Thermal correlation of the spin-½ transverse-field Ising antiferromagnet on the PtS net at T = 6

The infinite PtS net has sites A, B, C and D in each cell (x,y,z). The bonds are A–B, A–B(−1,0,0), A–D(0,0,−1), A–D(−1,0,−1), B–C, B–C(0,−1,0), C–D, C–D(0,1,0) and their translates, where a bare letter means cell 0. Each site has Pauli matrices X, Y, Z, and H is the sum of XᵢXⱼ over bonds and −Zᵢ over sites. Bound ⟨X₁X₂⟩, where spin 1 is on A and spin 2 is on B, in any equilibrium state at temperature T = 6 that has all of H's symmetries.

Bounds are rounded outwards (lower ones down, upper ones up), unless marked "about". Gaps come from the printed numbers.

In equilibrium no local operator a can lower the free energy, which gives the energy–entropy balance ⟨a†[H,a]⟩/T ≥ ⟨a†a⟩ ln(⟨a†a⟩/⟨aa†⟩). The right side is convex, and so at least its tangent (1 + t)⟨a†a⟩ − c⟨aa†⟩ whenever c ≥ eᵗ.

Number the nearby sites 3 = B(−1,0,0), 4 = D(0,0,−1), 5 = D(−1,0,−1), 6 = A(1,0,0), 7 = C, 8 = C(0,−1,0). Then [H, X₁] = −2iY₁ and [H, Z₁] = −2iY₁X₂ − 2iY₁X₃ − 2iY₁X₄ − 2iY₁X₅, and so on. Symmetry, with complex conjugation, reduces the averages needed below to m₁ = ⟨X₁X₂⟩, m₂ = ⟨Y₁Y₂⟩, m₃ = ⟨Z₁Z₂⟩, m₄ = ⟨X₁X₆⟩, m₅ = ⟨X₁X₇⟩, m₆ = ⟨X₂X₃⟩, m₇ = ⟨X₂X₄⟩, m₈ = ⟨X₂X₅⟩, m₉ = ⟨Z₂⟩, m₁₀ = ⟨Z₁⟩, m₁₁ = ⟨X₁Z₂X₆⟩, m₁₂ = ⟨X₁Z₂X₇⟩, m₁₃ = ⟨Z₁X₂X₃⟩, m₁₄ = ⟨Z₁X₂X₄⟩ and m₁₅ = ⟨Z₁X₂X₅⟩. Each inequality is scaled to whole numbers.

For a lower bound:
a = X₁X₂ + Y₁Y₂ − Z₁Z₂ has ⟨a†a⟩ = 3 + 2m₁ + 2m₂ − 2m₃, ⟨aa†⟩ = 3 + 2m₁ + 2m₂ − 2m₃ and ⟨a†[H,a]⟩ = −24m₁ − 4m₄ − 8m₅ − 4m₆ − 4m₇ − 4m₈, and with t = 0, c = 1 gives −6m₁ − m₄ − 2m₅ − m₆ − m₇ − m₈ ≥ 0.
a = Z₂ − iX₁Y₂ has ⟨a†a⟩ = 2 − 2m₁, ⟨aa†⟩ = 2 + 2m₁ and ⟨a†[H,a]⟩ = 4 − 16m₁ + 4m₄ + 8m₅ + 2m₉ + 2m₁₀, and with t = 1, c = 11/4 gives 13 + 41m₁ + 4m₄ + 8m₅ + 2m₉ + 2m₁₀ ≥ 0.
a = −iY₁X₂ + Z₁ has ⟨a†a⟩ = 2 − 2m₁, ⟨aa†⟩ = 2 + 2m₁ and ⟨a†[H,a]⟩ = 4 − 16m₁ + 4m₆ + 4m₇ + 4m₈ + 2m₉ + 2m₁₀, and with t = 1, c = 11/4 gives 13 + 41m₁ + 4m₆ + 4m₇ + 4m₈ + 2m₉ + 2m₁₀ ≥ 0.
a = X₂ − iY₂ + X₁Z₂ has ⟨a†a⟩ = 3 − 2m₁ + 2m₉, ⟨aa†⟩ = 3 + 2m₁ − 2m₉ and ⟨a†[H,a]⟩ = 8 − 18m₁ − 2m₂ + 4m₄ + 8m₅ + 6m₉ + 2m₁₀ + 2m₁₁ + 4m₁₂, and with t = 1, c = 11/4 gives 43 + 78m₁ − 4m₂ + 8m₄ + 16m₅ − 102m₉ + 4m₁₀ + 4m₁₁ + 8m₁₂ ≥ 0.
a = X₁ − iY₁ + Z₁X₂ has ⟨a†a⟩ = 3 − 2m₁ + 2m₁₀, ⟨aa†⟩ = 3 + 2m₁ − 2m₁₀ and ⟨a†[H,a]⟩ = 8 − 18m₁ − 2m₂ + 4m₆ + 4m₇ + 4m₈ + 2m₉ + 6m₁₀ + 2m₁₃ + 2m₁₄ + 2m₁₅, and with t = 1, c = 11/4 gives 43 + 78m₁ − 4m₂ + 8m₆ + 8m₇ + 8m₈ + 4m₉ − 102m₁₀ + 4m₁₃ + 4m₁₄ + 4m₁₅ ≥ 0.
Added with weights 100, 23, 23, 1, 1, these make 684 + 1442m₁ − 8m₂ − 6m₉ − 6m₁₀ + 4m₁₁ + 8m₁₂ + 4m₁₃ + 4m₁₄ + 4m₁₅ ≥ 0. As no m exceeds 1 in size, m₁ ≥ −52/103, about −0.505.

For an upper bound:
a = Z₂ has ⟨a†a⟩ = 1, ⟨aa†⟩ = 1 and ⟨a†[H,a]⟩ = −8m₁, and with t = 0, c = 1 gives −m₁ ≥ 0.
So m₁ ≤ 0.

Imposing this for every a on k connected sites, at 12 equally spaced t up to ±0.6875, with stationarity and positive density matrices on k + 1 sites, is a semidefinite program. Gaps are relative to the size of the last interval's midpoint, −0.231.
k | shapes of k sites | unknown averages | m₁ ≥ | m₁ ≤ | gap | time
1 | 2 | 5 | −0.998 | 0.001 | 432% | 0.1 s
2 | 1 | 45 | −0.492 | −0.072 | 182% | 0.1 s
3 | 5 | 285 | −0.361 | −0.100 | 113% | 5 s

At k = 3, the range is [−0.947, 0.947] without the balance inequalities, [−0.939, −0.097] with only the negative t, [−0.364, −0.089] with only the positive t, and [−0.425, −0.099] with four t up to ±0.5625. Leaving out stationarity gives [−0.375, −0.097]. At other temperatures, with the t spaced to suit, it is [−0.048, −0.037] at T = 24, [−0.112, −0.066] at T = 12, [−0.940, −0.131] at T = 3 and [−0.942, −0.156] at T = 3/2.